A lower bound worked in full for oxygen difluoride (OF₂) with O–F at 2.8 Å, (4e, 4o)

The model geometry is C2v, with these bond lengths in Å: each O–F 1.38. Angle: F1–O–F2 104°. From there O–F1 and O–F2 are set to 2.8 Å, the pieces moving rigidly. H is the Coulomb Hamiltonian of 4 electrons in the 4 natural orbitals of a ¹A₁ CASSCF/cc-pVDZ solution, with 11 inner orbitals (5 a₁, 1 a₂, 2 b₁, 3 b₂) kept full.

Orbitals (C2v labels; main atomic weights):
1 (b₂): σ(O–F); F 2p 51%, O 2p 49%
2 (a₁): σ(O–F); F 2p 50%, O 2p 50%
3 (a₁): σ*(O–F); O 2p 50%, F 2p 50%
4 (b₂): σ*(O–F); O 2p 50%, F 2p 49%

With E_pq = Σ_σ a†_pσ a_qσ, and leaving out the constant energy of the nuclei and inner orbitals, H = Σ h_pq E_pq + ½ Σ (pq|rs)(E_pq E_rs − δ_qr E_ps). The integrals below, rounded to whole millihartrees (mEh), define this finite model, whose lower bounds say nothing about the continuum. Those not related to them by permutation symmetry are zero.
h₁₁ = −1570, h₂₂ = −1566, h₃₃ = −1552, h₄₄ = −1552, h₁₄ = 230, h₂₃ = 228
(11|11) = 429, (22|22) = 430, (33|33) = 444, (44|44) = 447, (11|22) = 409, (11|33) = 415, (11|44) = 437, (22|33) = 437, (22|44) = 417, (33|44) = 424
(12|12) = 114, (13|13) = 111, (14|14) = 242, (23|23) = 243, (24|24) = 112, (34|34) = 117
(11|14) = −70, (11|23) = −50, (12|13) = 92, (12|24) = 92, (12|34) = 115, (13|24) = 111, (13|34) = 93, (14|22) = −51, (14|23) = 222, (14|33) = −55, (14|44) = −76, (22|23) = −71, (23|33) = −76, (23|44) = −54, (24|34) = 93

Enclose its lowest singlet energy E by a trial state and a certificate short enough to check.

Energy bounds are rounded outwards (lower ones down, upper ones up), and floors on eigenvalues and the certificate's constant are rounded down. Gaps come from the printed energies.

The determinant Φ with occupations |2200⟩ has E₀ = 2h₁₁ + 2h₂₂ + (11|11) + (22|22) + 4(11|22) − 2(12|12) = −4005. These orthogonal functions have its spin:
E₃₂²Φ/2, with coupling to Φ (23|23) = 243, lies −2h₂₂ + 2h₃₃ − (22|22) + (33|33) − 4(11|22) + 4(11|33) + 2(12|12) − 2(13|13) = 72 above it
E₃₁E₄₂Φ, with squared norm 4 and coupling to Φ 4(13|24) − 2(14|23) = 0
E₄₁²Φ/2, with coupling to Φ (14|14) = 242
E₃₁²E₄₂²Φ/4, with coupling to Φ 0
E₄₂²Φ/2, with coupling to Φ (24|24) = 112
On Φ and these, H − E₀ has the lower triangle [0; 243, 72; 0, −674, 676; 242, 0, −674, 90; 0, 242, 0, 243, 150; 112, 117, 214, 114, 111, −99]. The coefficients 1, −1.37, −0.63, −1.33, 0.8, 0.49 give E ≤ −4005 − 4256.1951/7.1135 ≤ −4603.32. Full CI, which is numerically exact, gives E ≤ −4640.789, so the correlation energy E₀ − E is 635.789 mEh.

On 4 electrons, H is a sum over pairs of K = (h + h′)/3 + v, where h and h′ act on the pair's two electrons and v is their repulsion. A singlet has on average 3 singlet and 3 triplet pairs. Each costs at least K's lowest eigenvalue for its spin (the D condition). The normalized pair 11 has 2×(−1570)/3 + 429 = −617.7, and 12 has (−1570 − 1566)/3 + 409 ± 114. Here are K's blocks, as rounded lower triangles, each with a floor on its eigenvalues that was proved by exact elimination.
Singlet 11, 14, 22, 23, 33, 44: [−617.7; 9.4, −361.7; 114.0, 130.1, −614.0; 130.1, 226.0, 7.1, −359.3; 111.0, 131.5, 243.0, 0, −590.7; 242.0, 0.9, 112.0, 131.5, 117.0, −587.7] ≥ −849.6
Singlet 12, 13, 24, 34: [−522.3; 118.0, −514.7; 117.7, 337.0, −510.3; 333.0, 114.7, 115.0, −493.7] ≥ −849.6
Triplet 12, 13, 24, 34: [−750.3; −66.0, −736.7; 66.3, −107.0, −734.3; −111.0, 71.3, −71.0, −727.7] ≥ −850.7
Triplet 14, 23: [−845.7; 4.0, −845.3] ≥ −849.6
So E ≥ −3×849.6 − 3×850.7 = −5100.9, a gap of 72% of the correlation energy.

Holes give the Q condition. The full shell has the Fock elements F₁₁ = −1570 + 429 + 2×409 − 114 + 2×415 − 111 + 2×437 − 242 = 914, F₂₂ = −1566 + 430 + 2×409 − 114 + 2×437 − 243 + 2×417 − 112 = 921, F₃₃ = −1552 + 444 + 2×415 − 111 + 2×437 − 243 + 2×424 − 117 = 973, F₄₄ = −1552 + 447 + 2×437 − 242 + 2×417 − 112 + 2×424 − 117 = 980, F₁₄ = −313 and F₂₃ = −312, and the energy tr(h + F) = −2452. Its 4 holes have −F for h and the same repulsion, and form 3 singlet and 3 triplet pairs.
Singlet 11, 14, 22, 23, 33, 44: [−180.3; 48.6, 47.7; 114.0, 130.1, −184.0; 130.1, 226.0, 46.7, 48.7; 111.0, 131.5, 243.0, 39.6, −204.7; 242.0, 40.1, 112.0, 131.5, 117.0, −206.3] ≥ −441.9
Singlet 12, 13, 24, 34: [−88.7; 146.0, −103.0; 145.3, 337.0, −104.7; 333.0, 142.3, 143.0, −110.0] ≥ −441.0
Triplet 12, 13, 24, 34: [−316.7; −38.0, −325.0; 38.7, −107.0, −328.7; −111.0, 43.7, −43.0, −344.0] ≥ −442.8
Triplet 14, 23: [−436.3; 4.0, −437.3] ≥ −440.9
So E ≥ −2452 − 3×441.9 − 3×442.8 = −5106.1, a gap of 73%.

Subtracting squares first does better. Let γ_pq = ⟨E_pq⟩ and Γ_pq,rs = Σ_στ ⟨a†_pσ a†_qτ a_sτ a_rσ⟩ = Γ_qp,sr = Γ_rs,pq in a real state, so that ⟨H⟩ = Σ h_pq γ_pq + ½ Σ (pr|qs) Γ_pq,rs. ‖B‖² is ⟨B†B⟩ summed over any spin components, and P†_pq = a†_p↑a†_q↓ + a†_q↑a†_p↓ (one term if p = q).
s₁ = ‖E₁₄ + 0.98E₂₃ + 0.82E₃₂ + 0.81E₄₁‖² = 0.6561γ₁₁ + 0.6724γ₂₂ + 0.9604γ₃₃ + γ₄₄ + 1.6561Γ₁₄,₄₁ + 1.6328Γ₂₃,₃₂ + 1.62Γ₁₁,₄₄ + 3.2276Γ₁₂,₄₃ + 3.2884Γ₁₃,₄₂ + 1.6072Γ₂₂,₃₃
s₂ = ‖P†₁₃ + 0.99P†₂₄ + 0.96P†₁₂ + 0.95P†₃₄‖² = 7.6084 − 1.9216γ₁₁ − 1.9017γ₂₂ − 1.9025γ₃₃ − 1.8826γ₄₄ − 3.8008γ₁₄ − 3.801γ₂₃ + 0.9216Γ₁₂,₁₂ + 0.9216Γ₁₂,₂₁ + Γ₁₃,₁₃ + Γ₁₃,₃₁ + 0.9801Γ₂₄,₂₄ + 0.9801Γ₂₄,₄₂ + 0.9025Γ₃₄,₃₄ + 0.9025Γ₃₄,₄₃ + 1.92Γ₁₂,₁₃ + 1.9008Γ₁₂,₂₄ + 1.92Γ₁₂,₃₁ + 1.824Γ₁₂,₃₄ + 1.9008Γ₁₂,₄₂ + 1.824Γ₁₂,₄₃ + 1.98Γ₁₃,₂₄ + 1.9Γ₁₃,₃₄ + 1.98Γ₁₃,₄₂ + 1.9Γ₁₃,₄₃ + 1.881Γ₂₄,₃₄ + 1.881Γ₂₄,₄₃
s₃ = ‖E₃₄ + 0.9E₂₁ + 0.78E₄₃‖² = 0.81γ₁₁ + 0.6084γ₃₃ + γ₄₄ + 0.81Γ₁₂,₂₁ + 1.6084Γ₃₄,₄₃ + 1.8Γ₁₃,₂₄ + 1.404Γ₁₄,₂₃ + 1.56Γ₃₃,₄₄
s₄ = ‖E₂₃ − 0.97E₁₄ − 0.69E₃₂ + 0.68E₄₁‖² = 0.4624γ₁₁ + 0.4761γ₂₂ + γ₃₃ + 0.9409γ₄₄ + 1.4033Γ₁₄,₄₁ + 1.4761Γ₂₃,₃₂ − 1.3192Γ₁₁,₄₄ + 2.6986Γ₁₂,₄₃ − 2.8784Γ₁₃,₄₂ − 1.38Γ₂₂,₃₃
s₅ = ‖P†₁₃ − 0.79P†₁₂ − 0.29P†₃₄ + 0.03P†₂₄‖² = 3.4182 − 1.6241γ₁₁ − 0.625γ₂₂ − 1.0841γ₃₃ − 0.085γ₄₄ + 0.6274γ₁₄ + 1.5974γ₂₃ + 0.6241Γ₁₂,₁₂ + 0.6241Γ₁₂,₂₁ + Γ₁₃,₁₃ + Γ₁₃,₃₁ + 0.0009Γ₂₄,₂₄ + 0.0009Γ₂₄,₄₂ + 0.0841Γ₃₄,₃₄ + 0.0841Γ₃₄,₄₃ − 1.58Γ₁₂,₁₃ − 0.0474Γ₁₂,₂₄ − 1.58Γ₁₂,₃₁ + 0.4582Γ₁₂,₃₄ − 0.0474Γ₁₂,₄₂ + 0.4582Γ₁₂,₄₃ + 0.06Γ₁₃,₂₄ − 0.58Γ₁₃,₃₄ + 0.06Γ₁₃,₄₂ − 0.58Γ₁₃,₄₃ − 0.0174Γ₂₄,₃₄ − 0.0174Γ₂₄,₄₃

In ⟨H⟩ − 67.5s₁ − 105.5s₂ − 5.6s₃ − s₄ − 1.2s₅, these coefficients change:
constant: −7.6084×105.5 − 3.4182×1.2 ≥ −806.79
γ₁₁: −1570 − 0.6561×67.5 + 1.9216×105.5 − 0.81×5.6 − 0.4624×1 + 1.6241×1.2 ≈ −1414.61
γ₂₂: −1566 − 0.6724×67.5 + 1.9017×105.5 − 0.4761×1 + 0.625×1.2 ≈ −1410.48
γ₃₃: −1552 − 0.9604×67.5 + 1.9025×105.5 − 0.6084×5.6 − 1 + 1.0841×1.2 ≈ −1419.22
γ₄₄: −1552 − 67.5 + 1.8826×105.5 − 5.6 − 0.9409×1 + 0.085×1.2 ≈ −1427.32
γ₁₄: 460 + 3.8008×105.5 − 0.6274×1.2 ≈ 860.23
γ₂₃: 456 + 3.801×105.5 − 1.5974×1.2 ≈ 855.09
Γ₁₂,₁₂: 409 − 0.9216×105.5 − 0.6241×1.2 ≈ 311.02
Γ₁₂,₂₁: 114 − 0.9216×105.5 − 0.81×5.6 − 0.6241×1.2 ≈ 11.49
Γ₁₃,₁₃: 415 − 105.5 − 1.2 = 308.3
Γ₁₃,₃₁: 111 − 105.5 − 1.2 = 4.3
Γ₁₄,₄₁: 242 − 1.6561×67.5 − 1.4033×1 ≈ 128.81
Γ₂₃,₃₂: 243 − 1.6328×67.5 − 1.4761×1 ≈ 131.31
Γ₂₄,₂₄: 417 − 0.9801×105.5 − 0.0009×1.2 ≈ 313.6
Γ₂₄,₄₂: 112 − 0.9801×105.5 − 0.0009×1.2 ≈ 8.6
Γ₃₄,₃₄: 424 − 0.9025×105.5 − 0.0841×1.2 ≈ 328.69
Γ₃₄,₄₃: 117 − 0.9025×105.5 − 1.6084×5.6 − 0.0841×1.2 ≈ 12.68
Γ₁₁,₄₄: 242 − 1.62×67.5 + 1.3192×1 ≈ 133.97
Γ₁₂,₁₃: −100 − 1.92×105.5 + 1.58×1.2 ≈ −300.66
Γ₁₂,₂₄: 184 − 1.9008×105.5 + 0.0474×1.2 ≈ −16.48
Γ₁₂,₃₁: 184 − 1.92×105.5 + 1.58×1.2 ≈ −16.66
Γ₁₂,₃₄: 222 − 1.824×105.5 − 0.4582×1.2 ≈ 29.02
Γ₁₂,₄₂: −102 − 1.9008×105.5 + 0.0474×1.2 ≈ −302.48
Γ₁₂,₄₃: 444 − 3.2276×67.5 − 1.824×105.5 − 2.6986×1 − 0.4582×1.2 ≈ 30.46
Γ₁₃,₂₄: 230 − 1.98×105.5 − 1.8×5.6 − 0.06×1.2 ≈ 10.96
Γ₁₃,₃₄: 186 − 1.9×105.5 + 0.58×1.2 ≈ −13.75
Γ₁₃,₄₂: 444 − 3.2884×67.5 − 1.98×105.5 + 2.8784×1 − 0.06×1.2 ≈ 15.95
Γ₁₃,₄₃: −110 − 1.9×105.5 + 0.58×1.2 ≈ −309.75
Γ₁₄,₂₃: 230 − 1.404×5.6 ≈ 222.14
Γ₂₂,₃₃: 243 − 1.6072×67.5 + 1.38×1 ≈ 135.89
Γ₂₄,₃₄: −108 − 1.881×105.5 + 0.0174×1.2 ≈ −306.42
Γ₂₄,₄₃: 186 − 1.881×105.5 + 0.0174×1.2 ≈ −12.42
Γ₃₃,₄₄: 117 − 1.56×5.6 ≈ 108.26
Sharing each, unrounded, among its equal moments gives new integrals, and a new K.
Singlet 11, 14, 22, 23, 33, 44: [−514.07; 103.76, −381.50; 114.00, 130.11, −510.32; 130.11, 222.07, 101.14, −374.92; 111.00, 131.52, 135.89, 94.07, −502.15; 133.97, 95.28, 112.00, 131.52, 108.26, −504.55] ≥ −643.98
Singlet 12, 13, 24, 34: [−619.19; −16.15, −632.01; −16.11, 13.45, −623.74; 29.74, −18.38, −16.91, −607.48] ≥ −643.96
Triplet 12, 13, 24, 34: [−642.16; 0.51, −640.61; −0.37, −2.50, −640.94; −0.72, 4.63, −4.49, −632.84] ≥ −643.30
Triplet 14, 23: [−639.12; 0.07, −637.54] ≥ −639.13
So E ≥ −806.79 − 3×643.98 − 3×643.30 = −4668.63, a gap of 4.4%, and with the short trial state −4668.63 ≤ E ≤ −4603.32.

What each square buys, with the weights optimized afresh each time:
square | E ≥ with those up to it | E ≥ with all but it
s₁ | −4946 | −5092
s₂ | −4685.4 | −4939
s₃ | −4670.3 | −4685.4
s₄ | −4669.4 | −4670.2
s₅ | −4668.5 | −4669.4

A semidefinite program over all squares of aa, a†a† and a†a (DQG) certifies −4641.507 (a gap of 0.11%, in 0.03 s). Adding T1 and T2′, the sums of two squares of cubic operators whose three-electron terms cancel, gives −4640.797 (a gap of 0.0013%, in 0.07 s).